Classical spins with Kitaev terms on the honeycomb lattice, with J₁, K₁ and J₃

The infinite honeycomb lattice consists of the integer points (x, y) with x − y not divisible by 3, with metric R² = x² + xy + y². Each site has a classical unit vector S in three dimensions, and each pair of class 1 has the energy J₁ S·S′ + K₁ S_γS′_γ and each pair of class 3 has the energy J₃ S·S′. For the separation (x, y) from S to S′, n is the shortest integer vector along (x + y, −x, −y), and γ is the axis on which n vanishes.

class | R² | example | pairs per site
1 | 1 | (1,0) to (0,1) | 3/2
3 | 4 | (−1,0) to (1,0) | 3/2

Bound the ground-state energy per site, E₀, for (J₁, K₁, J₃) = (1, −3, −1), (−5, −2, 2), (3, 6, 1) and (−3, 6, −1).

Decimal bounds are rounded outwards (lower ones down, upper ones up). Gaps come from the printed bounds.

The Luttinger–Tisza method relaxes |S| = 1 on every site to ⟨|S|²⟩ = 1 on average. The energy is then a quadratic form in Fourier modes, so E₀ ≥ min λ(k), where λ is the lowest eigenvalue of Λ = ½ Σ M e^(ik·r), summed over the separations r from one sublattice to another, with M the matrix of a bond S·MS′. Here k·r = ux + vy, and the sublattices are those of (0,1) and (1,0). The nonzero upper entries are
Λ(1x,2x) = (1/2)J₁(e^(i(u−v)) + e^(iv) + e^(−iu)) + (1/2)K₁ e^(i(u−v)) + (1/2)J₃(e^(2iu) + e^(−2iv) + e^(i(−2u+2v)))
Λ(1y,2y) = (1/2)J₁(e^(i(u−v)) + e^(iv) + e^(−iu)) + (1/2)K₁ e^(iv) + (1/2)J₃(e^(2iu) + e^(−2iv) + e^(i(−2u+2v)))
Λ(1z,2z) = (1/2)J₁(e^(i(u−v)) + e^(iv) + e^(−iu)) + (1/2)K₁ e^(−iu) + (1/2)J₃(e^(2iu) + e^(−2iv) + e^(i(−2u+2v)))

Symmetric points of the zone, with some exact eigenvalues, are:
k₁ = (0°, 0°): (−3J₁ − K₁ − 3J₃)/2 (×3), (3J₁ + K₁ + 3J₃)/2 (×3)
k₂ = (120°, 0°): −K₁/2 (×3), K₁/2 (×3)
k₃ = (120°, 60°): (J₁ − K₁ − 3J₃)/2, (J₁ + K₁ − 3J₃)/2 (×2), (3J₃ − J₁ − K₁)/2 (×2), (K₁ + 3J₃ − J₁)/2

For (1, −3, −1), the largest singular value of M is 2 in class 1 and 1 in class 3, so term by term E₀ ≥ −(3/2)·2 − (3/2)·1 = −9/2.
In floating point, λ = −3/2, −3/2, −7/2 at the symmetric points. The least found is −7/2, at k₃. A grid of N steps along each reciprocal period misses at most B(2π/N)²/8, where B sums bounds on Λ's second derivatives in those phases. With B = 34/9, the grids N = 8, 64, 8192 (refined only where needed, in interval arithmetic) each have the least λ = −7/2, and so prove E₀ ≥ −3.80, −3.5046, −3.5001, in 0.2 s.
Collinear spins with periods (1,1), (3,−3), pointing along [−1,0,0] at (1,0), (0,1); [1,0,0] at (2,0), (0,2), have energies per site, coupling by coupling, of (−1/2, −3/2, −3/2) and E = −7/2. So −3.5001 ≤ E₀ ≤ −7/2. Relative to the size of the upper bound, the gaps were 29% (terms) and 0.0029% (Luttinger–Tisza, all from the grid and rounding).

For (−5, −2, 2), the largest singular value of M is 7 in class 1 and 2 in class 3, so term by term E₀ ≥ −(3/2)·7 − (3/2)·2 = −27/2.
Here λ = −11/2, −1, −13/2 at the symmetric points. The least found is −13/2, at k₃. With B = 86/9, the grids N = 8, 64, 8192 each have the least λ = −13/2, and so prove E₀ ≥ −7.24, −6.512, −6.5001, in 0.1 s.
Collinear spins with periods (1,1), (3,−3), pointing along [0,1,0] at (1,0), (2,0); [0,−1,0] at (0,1), (0,2), have energies (−5/2, −1, −3) and E = −13/2. So −6.5001 ≤ E₀ ≤ −13/2. The gaps were 108% (terms) and 0.0015% (Luttinger–Tisza, all from the grid and rounding).

For (3, 6, 1), the largest singular value of M is 9 in class 1 and 1 in class 3, so term by term E₀ ≥ −(3/2)·9 − (3/2)·1 = −15.
Here λ = −9, −3, −3 at the symmetric points. The least found is −9, at k₁. With B = 22/3, the grids N = 8, 64, 8192 each have the least λ = −9, and so prove E₀ ≥ −9.57, −9.0089, −9.0001.
Collinear spins with periods (1,1), (−1,2), pointing along [−1,0,0] at (1,0); [1,0,0] at (0,1), have energies (−9/2, −3, −3/2) and E = −9. So −9.0001 ≤ E₀ ≤ −9. The gaps were 67% (terms) and 0.0011% (Luttinger–Tisza, all from the grid and rounding).

For (−3, 6, −1), the largest singular value of M is 3 in class 1 and 1 in class 3, so term by term E₀ ≥ −(3/2)·3 − (3/2)·1 = −6.
Here λ = −3, −3, −3 at the symmetric points. The least found is −3.1623, at k = (90°, 0°). With B = 14/3, the grids N = 8, 64, 8192 each have the least λ = −3.16227766, and so prove E₀ ≥ −3.53, −3.1679, −3.1623, in 0.4 s.
Coplanar spins, optimized in the 8-site cell with periods (3,0), (−2,4) (directions not listed), have energies (−0.47431, −2.84607, 0.15810) and E ≤ −3.1622. So −3.1623 ≤ E₀ ≤ −3.1622. The gaps were 90% (terms) and 0.0032% (Luttinger–Tisza, all from the grid and rounding).